Weighted clusters for the spin-1/2 XXZ model on a 1/3-depleted simple cubic lattice, J = (1, 1, −0.8), Δ = −0.5

Spins 1/2 sit on an infinite simple cubic lattice with 1/3 of its sites removed. Its 3D cell has four sites (A, B, C1, C2), and B(−1,0,0) is B shifted by (−1,0,0) cells. Each cell's seven bonds form three symmetry classes:
class 1, J₁ = 1: A–B, A–B(−1,0,0), A–B(0,−1,0), A–B(−1,−1,0) (making sheets)
class 2, J₂ = 1: C1–C2 (making dimers)
class 3, J₃ = −0.8: A–C1, A–C2(0,0,−1) (making three-site paths)
H = Σ J (SˣᵢSˣⱼ + SʸᵢSʸⱼ + Δ SᶻᵢSᶻⱼ) counts each bond once, with Δ = −0.5 and ħ = 1. Bound the ground-state energy per site, e.

Bounds are rounded outwards (lower ones down, upper ones up). Unless stated otherwise, gaps and percentages come from the printed numbers.

Let t₁, t₂, t₃ be the means of ⟨SˣSˣ + SʸSʸ⟩ over each class and z₁, z₂, z₃ those of ⟨SᶻSᶻ⟩ over each class. Then e = t₁ + 0.25 t₂ − 0.4 t₃ − 0.5 z₁ − 0.125 z₂ + 0.2 z₃. One bond splits by its total Sᶻ, with levels −0.375, 0.625, −0.125 in classes 1 and 2; −0.5, 0.3, 0.1 in class 3. Term by term, e ≥ −(5/4) × 0.375 − (1/2) × 0.5 > −0.7188.

Any state bounds e from above. These repeat a unit along the given cell vectors, perhaps with commuting or disjoint gates on top, so that interval arithmetic can evaluate them on the infinite lattice.
optimized unit | repeated by | e ≤
eight unentangled spins | (1,0,0) (0,1,0) (0,0,2) | −0.4125 + 10⁻⁶
eight spins with 14 commuting gates exp(−iθSᶻSᶻ), one a bond, in local axes | (1,0,0) (0,1,0) (0,0,2) | −0.4357
one 8-site cluster | (1,0,0) (0,1,0) (0,0,2) | −0.4315
one 8-site cluster joined by two 4-site gates | (1,0,0) (0,1,0) (0,0,2) | −0.4352

For Anderson's cluster bound, spread one cell's total couplings, 4 for t₁, 1 for t₂, −1.6 for t₃, −2 for z₁, −0.5 for z₂ and 0.8 for z₃, over the matching terms in a cluster, to make an operator W. Averaged over its symmetry copies, ⟨W⟩ = 4e in the ground state, so e ≥ λ/4 for its lowest eigenvalue λ. The weights can be tuned, and other terms added with weights that cancel over equivalent places, since neither changes that average. These are five of 32 clusters tried with tuned weights, each the best trade-off of bound and simplicity in its size range, except IV, picked as a weaker contrast:
I, A with its six neighbours and two further sites: A, C1, C2(0,0,−1), C2, C1(0,0,−1), B, B(−1,0,0), B(0,−1,0), B(−1,−1,0)
II, A with its six neighbours and four further sites: A, C1, C2(0,0,−1), C2, C1(0,0,−1), A(0,0,1), A(0,0,−1), B, B(−1,0,0), B(0,−1,0), B(−1,−1,0)
III, a class-1 bond with its eight neighbours and two further sites: A, B, A(1,1,0), B(−1,−1,0), A(1,0,0), A(0,1,0), B(−1,0,0), B(0,−1,0), C1, C2(0,0,−1), C2, C1(0,0,−1)
IV, a class-2 bond with its two neighbours and eight further sites: C1, C2, A, A(0,0,1), B, B(−1,0,0), B(0,−1,0), B(0,0,1), B(−1,−1,0), B(−1,0,1), B(0,−1,1), B(−1,−1,1)
V, C1 with its two neighbours and eleven further sites: C1, A, C2, A(0,0,1), C2(0,0,−1), C1(0,0,−1), B, B(−1,0,0), B(0,−1,0), B(−1,−1,0), A(1,0,0), A(−1,0,0), A(0,1,0), A(0,−1,0)

The table has certified lower bounds on e, with the number of free weights in brackets. The gap is from a row's best bound to the best trial state's energy, relative to that energy's magnitude, 0.4357.
cluster | sites | bonds by class | equal weights | tuned weights | added pair terms | added four-site terms | gap | seconds
I | 9 | 4+2+2 | −0.4592 | none free | none free | none free | 5.4% | 0.5
II | 11 | 4+2+4 | −0.4859 | −0.4576 (2) | −0.4571 (4) | −0.4571 (6) | 4.9% | 2
III | 12 | 9+2+2 | −0.4682 | −0.4564 (10) | −0.4542 (30) | not run | 4.2% | 4
IV | 12 | 8+1+2 | −0.4697 | none free | none free | none free | 7.8% | 0.7
V | 14 | 12+2+3 | −0.4868 | −0.4544 (8) | −0.4538 (22) | not run | 4.2% | 11
On V, tuned weights close 63% of the gap from −0.4868 and added pair terms 1.2%. The 11 sites of II beat the 12 of IV by 0.0126.

Number the sites of III from 1 to 12. Each row's terms share its weight evenly.
for | terms | equal weight | mean in a ground state of that W | tuned weight
t₁ | 1–2 | 4/9 | −0.228 | 1.1
t₁ | 1–4 | 4/9 | −0.249 | 0.7
t₁ | 1–7, 1–8 | 8/9 | −0.233 | 1.9
t₁ | 2–3 | 4/9 | −0.313 | 0.1
t₁ | 2–5, 2–6 | 8/9 | −0.282 | −0.2
t₁ | 5–8, 6–7 | 8/9 | −0.333 | 0.4
t₂ | 9–11, 10–12 | 1 | −0.317 | 1
t₃ | 1–9, 1–10 | −1.6 | 0.316 | −1.6
z₁ | 1–2 | −2/9 | −0.011 | −0.7
z₁ | 1–4 | −2/9 | −0.016 | −0.3
z₁ | 1–7, 1–8 | −4/9 | −0.013 | −1
z₁ | 2–3 | −2/9 | −0.064 | 0
z₁ | 2–5, 2–6 | −4/9 | −0.041 | 0.3
z₁ | 5–8, 6–7 | −4/9 | −0.085 | −0.3
z₂ | 9–11, 10–12 | −0.5 | −0.078 | −0.5
z₃ | 1–9, 1–10 | 0.8 | −0.084 | 0.8
Equal weights let t₁ be −0.333 on 5–8 but −0.228 on the equivalent 1–2. Tuning gives these two terms the weights 0.20 and 1.1, and both means become −0.268 in a mixture of the tuned W's lowest states. For total Sᶻ = 0, 1, 2, 3, 4, W's lowest levels are −1.8258, −1.8230, −1.7960, −1.7070, −1.5257, and no other sector goes below the least of them. With these rounded weights, interval Cholesky factorization proves W ≥ −1.8259, so e ≥ −0.4565. The table's −0.4564 comes from a separate certificate, with the weights tuned to seven decimals.

That optimum still tells apart operators that the lattice makes equivalent. Added terms equalize the sets (a) and (b) in turn, each the best of up to four tried, using two of the 20 further free weights.
set | added terms | mean just before its turn | weight
(a) | SˣSˣ + SʸSʸ on 1–5, 1–6 | 0.236 | −0.207
(a) | SˣSˣ + SʸSʸ on 3–5, 3–6 | 0.303 | 0.207
(b) | SˣSˣ + SʸSʸ on 1–3 | 0.243 | −0.102
(b) | SˣSˣ + SʸSʸ on 5–6 | 0.324 | 0.102
The 16 earlier weights are now 0.996, 0.798, 1.575, 0.211, 0.196, 0.224, 1, −1.6, −0.492, −0.332, −0.634, −0.181, −0.121, −0.24, −0.5, 0.8. With this rounding, W ≥ −1.8172, so e ≥ −0.4543, a gain of 0.0022. With unrounded weights, the two steps bring 50% and 50% of the gain. The table's −0.4542 comes from a separate certificate, with all 30 free weights tuned to seven decimals.

The best lower bound is the table's entry for V with added pair terms, whose certificate isn't printed. So −0.4538 ≤ e ≤ −0.4357, which is 0.0232 to 0.0413 below the unentangled state's −0.4125. Quantum Monte Carlo on 1024 sites at temperature 1/40 gives an uncertified −0.4395 ± 0.0001, 79% of the way from the lower bound to the upper.
uncertified mean | optimum of cluster V | best trial state | difference × coefficient in e
t₁ | −0.2681 | −0.2533 | 0.0148
t₂ | −0.3120 | −0.3048 | 0.0018
t₃ | 0.2949 | 0.2818 | 0.0052
z₁ | −0.0256 | −0.0158 | −0.0049
z₂ | −0.0725 | −0.0644 | −0.0010
z₃ | −0.0577 | −0.0473 | 0.0021
The last column adds up to 0.0180, which differs from cluster V's gap of 0.0181 owing to rounding.

Retuning cluster III, without added terms, at other values of Δ gives these bounds, beside some of its uncertified means:
Δ | e ≥ | z₁ | z₂ | z₃
−1.1 | −0.4909 | 0.19 | 0.20 | −0.21
−0.9 | −0.4574 | −0.001 | 0.002 | −0.09
−0.7 | −0.4544 | −0.02 | −0.04 | −0.07
−0.3 | −0.4625 | −0.03 | −0.11 | −0.05
−0.1 | −0.4717 | −0.04 | −0.13 | −0.04
0.3 | −0.5009 | −0.05 | −0.18 | −0.02
Used as a trial state at another Δ, the original ground state has energy e + (z₁ + 0.25 z₂ − 0.4 z₃)(Δ + 0.5), which can't be below that row's bound. Since e ≤ −0.4357, Δ = 0.3 gives z₁ + 0.25 z₂ − 0.4 z₃ ≥ (−0.5009 + 0.4357)/0.8 ≥ −0.082 and Δ = −0.9 gives z₁ + 0.25 z₂ − 0.4 z₃ ≤ (−0.4574 + 0.4357)/(−0.4) ≤ 0.055.